Spectral gap of a quantum graph with nine vertices and 17 wires

The wires are AB, AE, AF, BD, BE, CF, DI, EF, EG, EI, GH of length 1; AC, AD, BC, CH, GI, HI of length 2. The Hamiltonian is −d²/dx², with ψ continuous and outgoing slopes that add up to zero at each vertex, so λ₁ = 0. Bound the gap λ₂. How far does it fall when a wire is cut at its midpoint?

Bounds are rounded outwards (lower ones down, upper ones up). Percentages and ratios come from the printed bounds.

No single cut disconnects the graph, so rearrangement compares it with a ring of the same length 23: λ₂ ≥ 4π²/529 ≥ 0.0746.

From above, take ψ linear on each wire, with A = −5, B = −4, C = −5, D = −1, E = 0, F = −5, G = 8, H = 9, I = 6.

wire | ℓ | ∫ψ′² | ∫ψ | ∫ψ²
AB | 1 | 1 | −9/2 | 61/3
AC | 2 | 0 | −10 | 50
AD | 2 | 8 | −6 | 62/3
AE | 1 | 25 | −5/2 | 25/3
AF | 1 | 0 | −5 | 25
BC | 2 | 1/2 | −9 | 122/3
BD | 1 | 9 | −5/2 | 7
BE | 1 | 16 | −2 | 16/3
CF | 1 | 0 | −5 | 25
CH | 2 | 98 | 4 | 122/3
DI | 1 | 49 | 5/2 | 31/3
EF | 1 | 25 | −5/2 | 25/3
EG | 1 | 64 | 4 | 64/3
EI | 1 | 36 | 3 | 12
GH | 1 | 1 | 17/2 | 217/3
GI | 2 | 2 | 14 | 296/3
HI | 2 | 9/2 | 15 | 114
all | 23 | 339 | 2 | 580

With its mean removed, λ₂ ≤ 339/(580 − 2²/23) = 7797/13336 ≤ 0.5847.

On all such functions, ∫ψ′² − 0.57∫ψ² has the diagonal (2.67, 2.55, 1.17, 1.74, 4.05, 2.43, 1.74, 1.05, 1.86) and the off-diagonals −1.095 for ℓ = 1 and −0.69 for ℓ = 2. Of its pivots 2.67, 2.10, 0.541, −0.574, 14.3, 6.03, 1.56, 0.425, 0.224, one is negative, so these functions' gap exceeds 0.57. The rest of a general ψ vanishes at the vertices, adds its energy without a cross term, and costs at least π²/4. By Cauchy–Schwarz, 1/λ₂ ≤ 1/0.57 + 4/π², so λ₂ ≥ 0.4630. Dividing the wires into equal elements, the same two arguments give:

length | nodes | lower | upper | width/upper | time
1 | 15 | 0.506 | 0.535 | 5.4% | 2 ms
1/2 | 38 | 0.5108 | 0.5176 | 1.3% | 3 ms
1/4 | 84 | 0.5117 | 0.5135 | 0.35% | 7 ms
1/8 | 176 | 0.51202 | 0.51244 | 0.082% | 30 ms

On a wire of length ℓ, a solution of energy k² is fixed by its end values, which allows an exact count. The number of levels below k² is Σ⌊kℓ/π⌋ plus the number of negative Gaussian pivots of the vertex matrix with diagonal Σ cot kℓ and off-diagonals −1/sin kℓ.

Here every kℓ is below π, so only the pivots count.

k | pivots, A to I | count
0.7156 | 3.73, 2.97, 0.617, −1.43, 15.1, 8.07, 2.19, 0.569, 0.00043 | 1
0.71561 | 3.73, 2.97, 0.617, −1.43, 15.1, 8.07, 2.19, 0.568, −3.0×10⁻⁵ | 2

The count alone gives 0.512083 ≤ λ₂ ≤ 0.512098, and its lower bound is 6.9 times the first one.

A cut only removes a constraint, so it cannot raise λ₂. The same count is repeated for each wire.

cut | trial ψ at its vertices | new λ₂ ≥ | new λ₂ ≤ | change of midpoint
CH | −5, 9 | 0.28516 | 0.28517 | −44%
EG | 0, 8 | 0.32713 | 0.32715 | −36%
DI | −1, 6 | 0.33501 | 0.33503 | −35%
EI | 0, 6 | 0.40452 | 0.40453 | −21%
AE | −5, 0 | 0.44376 | 0.44377 | −13%
EF | 0, −5 | 0.43937 | 0.43938 | −14%
AD | −5, −1 | 0.47011 | 0.47012 | −8.2%
BE | −4, 0 | 0.45821 | 0.45822 | −11%
BD | −4, −1 | 0.45367 | 0.45369 | −11%
HI | 9, 6 | 0.43368 | 0.43369 | −15%
GI | 8, 6 | 0.49742 | 0.49743 | −2.9%
AB | −5, −4 | 0.50737 | 0.50738 | −0.92%
BC | −4, −5 | 0.49250 | 0.49251 | −3.8%
GH | 8, 9 | 0.43653 | 0.43654 | −15%
AC | −5, −5 | 0.50995 | 0.50997 | −0.42%
AF | −5, −5 | 0.50912 | 0.50913 | −0.58%
CF | −5, −5 | 0.50891 | 0.50892 | −0.62%

Among these, the largest fall is 44%, for CH.